The 6dδ level of CH⁶⁺ at R = 1.2 bohr

An electron in ℝ³ has H = −½Δ − 6/r_A − 1/r_B in atomic units, with A and B fixed 1.2 apart. In ξ = (r_A+r_B)/1.2 and η = (r_B−r_A)/1.2, 6dδ has axial angular momentum m = 2, 3 nodes in ξ and no node in η. We enclose the 6dδ eigenvalue E.

Bounds are rounded outwards (lower ones down, upper ones up). Gaps and percentages come from the printed numbers, unless stated otherwise.

At R = 0 the level is the 6d state of charge 7, at −49/72. At large R, 6dδ becomes A's n = 6 parabolic state with n₁ = 3, n₂ = 0, at −1/2.

With E = −(25/18)p², 2r_Ar_B(H−E) splits into
X = −∂(ξ²−1)∂ + 4/(ξ²−1) + p²(ξ²−1) − 8.4ξ on ξ > 1 and Y = −∂(1−η²)∂ + 4/(1−η²) + p²(1−η²) − 6η on |η| < 1.
Let α be X's fourth eigenvalue, and β Y's lowest. Both grow with p, and they cancel at the p of 6dδ. So any p and λ with α ≥ λ ≥ −β prove E ≥ −(25/18)p², and the reverse inequalities prove the reverse.

For a lower bound take p = 1 and λ = 0, and put ν = 8.4/2p = 21/5 and x = 2(ξ−1). Expand in Laguerre functions, f = x e^(−x/2) Σ cₖLₖ⁽²⁾(x), whose squared norms go as the binomials C(k+2,2). X is the diagonal 4(k+3/2) − ν(ν−1) − 8.4, plus D†D with D = x d/dx + x/2 − 16/5, minus 4/(x+4). D†D is a sum of squares that link neighbouring k. The last term is −1 plus more squares, since f²x/(x+4) is the minimum of (f−d)² + xd²/4 over a second series d with coefficients dₖ. Dropping the squares that reach k ≥ 6 can only lower X. It leaves a diagonal tail ≥ 7.16 and this form, exact in the proof and rounded here:
−16.84c₀² − 38.52c₁² − 53.04c₂² − 48.4c₃² − 12.6c₄² + 66.36c₅² + (2.2c₀ + 3c₁)² + 3(1.2c₁ + 4c₂)² + 6(0.2c₂ + 5c₃)² + 10(−0.8c₃ + 6c₄)² + 15(−1.8c₄ + 7c₅)² + (c₀ − d₀)² + 3(c₁ − d₁)² + 6(c₂ − d₂)² + 10(c₃ − d₃)² + 15(c₄ − d₄)² + 21(c₅ − d₅)² + 0.75(d₀ − d₁)² + 3(d₁ − d₂)² + 7.5(d₂ − d₃)² + 15(d₃ − d₄)² + 26.25(d₄ − d₅)².
Gaussian elimination, here and below on the exact form, gives the pivots 1.75 (d₀), −11.6 (c₀), 6.44 (d₁), −20.1 (c₁), 15.2 (d₂), 8.23 (c₂), 27.3 (d₃), 112 (c₃), 47.9 (d₄), 384 (c₄), 32.6 (d₅), 709 (c₅). Each negative one counts an eigenvalue under λ, and with 2 negative pivots, α ≥ 0.

On series Σ (2l+1)uₗPₗ⁽²⁾(η) of associated Legendre functions, Y has the form Σ C(l+2,4)[(2l+1)(l²+l−6)uₗ² + 6(l+3)(uₗ−uₗ₊₁)² + (l+3)(l+4)(uₗ−uₗ₊₂)²/(2l+3)]. Dropping the squares that reach l ≥ 4 leaves a tail ≥ 14 and this symmetric 2×2 band matrix:
l | diagonal | to l+1 | to l+2 | pivot
2 | 30 | −30 | – | 30.0
3 | 240 | – | – | 210
With no negative pivot, β ≥ 0 and E ≥ −(25/18)(1)² ≥ −1.39.

For an upper bound keep every square, but set the coefficients with k ≥ 6 or l ≥ 4 to zero, which can only raise α and β. At p = 0.685, λ = −5.7 and ν = 840/137, X + 5.7 gives
−31.05c₀² − 84.94c₁² − 153.4c₂² − 228.3c₃² − 301.4c₄² − 364.4c₅² + (4.131c₀ + 3c₁)² + 3(3.131c₁ + 4c₂)² + 6(2.131c₂ + 5c₃)² + 10(1.131c₃ + 6c₄)² + 15(0.1314c₄ + 7c₅)² + 21(−0.8686c₅)² + (c₀ − d₀)² + 3(c₁ − d₁)² + 6(c₂ − d₂)² + 10(c₃ − d₃)² + 15(c₄ − d₄)² + 21(c₅ − d₅)² + 1.095(d₀ − d₁)² + 4.380(d₁ − d₂)² + 10.95(d₂ − d₃)² + 21.90(d₃ − d₄)² + 38.32(d₄ − d₅)² + 61.31d₅²,
with pivots 2.09 (d₀), −13.5 (c₀), 7.92 (d₁), −33.6 (c₁), 19.0 (d₂), −33.7 (c₂), 37.2 (d₃), 56.2 (c₃), 60.1 (d₄), −8.16 (c₄), 96.3 (d₅), 425 (c₅), so α < −5.7. Y − 5.7 gives Σ C(l+2,4)[(2l+1)(l²+l−11.7)uₗ² + 6(l+3)(uₗ−uₗ₊₁)² + 0.469225(l+3)(l+4)(uₗ−uₗ₊₂)²/(2l+3)], which is about −2.2 at (u₂, u₃) = (6, 1). So β < 5.7 and E < −0.65.

Keeping N Laguerre and L Legendre terms, and tuning p, gives these bounds on E. The spreads are the distances between the two bounds on α, and on β, at the true p.
N | L | α spread | β spread | lower | upper | gap/(−E) | time
0 | 0 | – | – | −1.71 | none | – | 6 ms
5 | 2 | 14 | 2 | −1.04 | −0.65 | 59% | 9 ms
6 | 2 | 12 | 2 | −0.983 | −0.656 | 50% | 8 ms
8 | 4 | 7 | 0.002 | −0.800 | −0.658 | 22% | 9 ms
10 | 4 | 3 | 0.002 | −0.704 | −0.658 | 7.0% | 9 ms
13 | 4 | 1×10⁻⁸ | 0.002 | −0.658841 | −0.658790 | 0.0077% | 10 ms
13 | 6 | 1×10⁻⁸ | 2×10⁻⁷ | −0.6587908835 | −0.6587908772 | 9.6×10⁻⁷% | 10 ms
The first row, with no squares, solves 18p + 4.2/p − 17.64/p² = 9.4. With long cuts but one whole group of squares omitted, the bound is −1.30 without D†D (97% too low), −0.835 without 6(1−η) (27% too low), −0.674 without the differences of the dₖ (2.3% too low) and −0.671 without p²(1−η²) (1.9% too low).

Uncertified, the eigenfunctions of X and Y for 6dδ have ⟨ξ⟩ = 5.038, ⟨ξ²⟩ = 47.49, ⟨η⟩ = 0.263 and ⟨η²⟩ = 0.188. So ⟨1/r_A⟩ = (5/3)(5.038 + 0.263)/(47.49 − 0.188) = 0.187, ⟨1/r_B⟩ = (5/3)(5.038 − 0.263)/(47.49 − 0.188) = 0.168. Their unrounded values give ⟨−½Δ⟩ = 0.630 and, by the virial theorem, dE/dR = 0.024.

Changing the number of ξ nodes from 3, cuts that reach a gap of 0.01% before rounding give:
level | ξ, η nodes | p | N | L | E
3dδ | 0, 0 | 1.4 | 2 | 5 | [−2.5453, −2.5449]
4dδ | 1, 0 | 1.0 | 4 | 5 | [−1.4574, −1.4573]
5dδ | 2, 0 | 0.82 | 6 | 5 | [−0.94232, −0.94231]
6dδ | 3, 0 | 0.69 | 12 | 4 | [−0.65885, −0.65879]
7dδ | 4, 0 | 0.59 | 19 | 4 | [−0.48633, −0.48630]
Written as −49/(2(n−δ)²), their midpoints have the quantum defects δ ≈ −0.103, −0.100, −0.099, −0.098 and −0.098.